10 + 10 unequal charges on the sphere S² with the long-range repulsion −r

20 classical particles lie on the unit sphere in ℝ³: 10 of kind A with charge q = 1 and 10 of kind B with charge q = 10. A pair at chord distance r has the energy qq′ times −r. Enclose the lowest total energy E₀.

Bounds are rounded outwards (lower ones down, upper ones up). Unless stated otherwise, gaps come from the printed bounds.

With t = x·y = 1 − r²/2, two unit charges have f(t) = −(2 − 2t)^(1/2). The zonal polynomials of S² are P₁ = t, P₂ = (3t² − 1)/2, P₃ = (5t³ − 3t)/2, P₄ = (35t⁴ − 30t² + 3)/8, … By the addition theorem, Σ_ij z_i z_j P_k(t_ij) ≥ 0 for any weights z.

First take z = q. Then any h = Σ c_k P_k ≤ f with c₁, c₂, … ≥ 0 gives E₀ ≥ [12100c₀ − 1010h(1)]/2, as Σq = 110 and Σq² = 1010. That is the Delsarte–Yudin problem for M = 1210/101 ≈ 11.98 equal particles. If their low multipoles vanished, a particle's partners would have Σ t^j = M⟨t^j⟩ − 1, with the uniform average ⟨t^j⟩, that is −1, 2.9934, −1, 1.396, −1, … The best h of degree m touches f at the nodes t of their Gauss or Radau rule, with weights w, and proves 505 Σ w f. The table uses the unrounded t and w.
m | t (w) | f(t) | lower bound
1 | −0.091 (10.98) | −1.477 | −8192
2 | −1 (2.66), 0.200 (8.32) | −2.000, −1.265 | −8002.9
3 | −0.641 (5.13), 0.390 (5.85) | −1.811, −1.105 | −7954.4
4 | −1 (1), −0.448 (4.99), 0.447 (5) | −2.000, −1.702, −1.052 | −7947.28

A single h touches f at the same t for all pairs, whatever their charges. Instead give pairs of the kinds a and b their own h_ab = c_ab + Σ G_k[a, b] P_k ≤ f. If the matrices G_k are positive semidefinite, each multipole term T_k = ½ Σ_ij q_i q_j G_k[a_i, a_j] P_k(t_ij) is nonnegative, and E is a constant plus Σ_pairs qq′(f − h_ab) + Σ T_k. A certificate of degree 4, checked in interval arithmetic, is
h_AA = −1.34711 + 0.7941 P₁ + 0.1788 P₂ + 0.0764 P₃ + 0.0387 P₄
h_AB = −1.34226 + 0.7797 P₁ + 0.1601 P₂ + 0.0547 P₃ + 0.0165 P₄
h_BB = −1.34631 + 0.7656 P₁ + 0.1434 P₂ + 0.0392 P₃ + 0.0076 P₄
The G_k pass an exact positivity test, with determinants 3.1×10⁻⁵, 7.9×10⁻⁶, 2.8×10⁻⁶, 2.2×10⁻⁵. The constant is qq′c_ab for each pair, less ½q² Σ_k G_k[a, a] for each particle:
E₀ ≥ 45 × (−1.34711) + 1000 × (−1.34226) + 4500 × (−1.34631) − 5 × 1.088 − 500 × 0.9558 = −7944.61495.

Semidefinite programs give the best certificates. The middle columns are the dual optimum's nearest shell with at least 0.05 partners, as t (partners), and are uncertified.
degree | A around A | A around B | B around B | lower bound | seconds
1 | 0.068 (9) | −0.017 (10) | −0.109 (9) | −8190 | 0.07
2 | 0.429 (8.17) | 0.307 (7.36) | 0.171 (6.87) | −8001.3 | 0.1
4 | 0.805 (8.22) | 0.614 (3.42) | 0.385 (4.52) | −7944.49 | 0.2
5 | 0.897 (5.48) | 0.62 (3.45) | 0.39 (4.42) | −7943.12 | 0.2
7 | 0.915 (4.71) | 0.635 (3.29) | 0.39 (4.4) | −7942.753 | 0.3
12 | 0.95 (3.61) | 0.657 (2.4) | 0.397 (4.32) | −7942.204 | 0.6
20 | 0.952 (3.18) | 0.666 (2.39) | 0.396 (4.33) | −7942.191 | 1.1

The best of 800 numerical descents (point group C2v) has its nearest pairs in these ranges (up to four in a row).
pairs | t (partners) | energy of all such pairs
A around A | 0.97 to 0.94 (1.6), 0.46 to 0.4 (1), 0.28 to 0.25 (1.6), 0.17 to 0.11 (2.4) | −52.216
A around B | 0.73 to 0.66 (2.4), 0.58 to 0.51 (1.2), 0.4 (0.4), −0.1 (0.4) | −1367.235
B around B | 0.42 to 0.37 (4), 0.08 (0.4), −0.21 (0.8), −0.4 (0.4) | −6522.309
So −7942.191 ≤ E₀ ≤ −7941.760. Relative to the correlation energy (the 548.4 saved over random positions), the gap is 1.0% with a single h of degree 4, and with matrices 45% at degree 1, 11% at 2, 0.50% at 4, 0.25% at 5, 0.18% at 7, 0.081% at 12 and 0.079% at 20.

From unrounded values, the last gap comes from f − h on BB pairs (31%), f − h on AB pairs (16%), T₉ (13%), T₄ (9%) and other terms, each no larger (31% in all). In the degree-20 certificate, the top eigenvectors of G₁, G₂, …, times the charges, weight a B 9.79, 8.76, 6.89, 4.33, 1.39, −0.53 times as much as an A, against the charge ratio 10.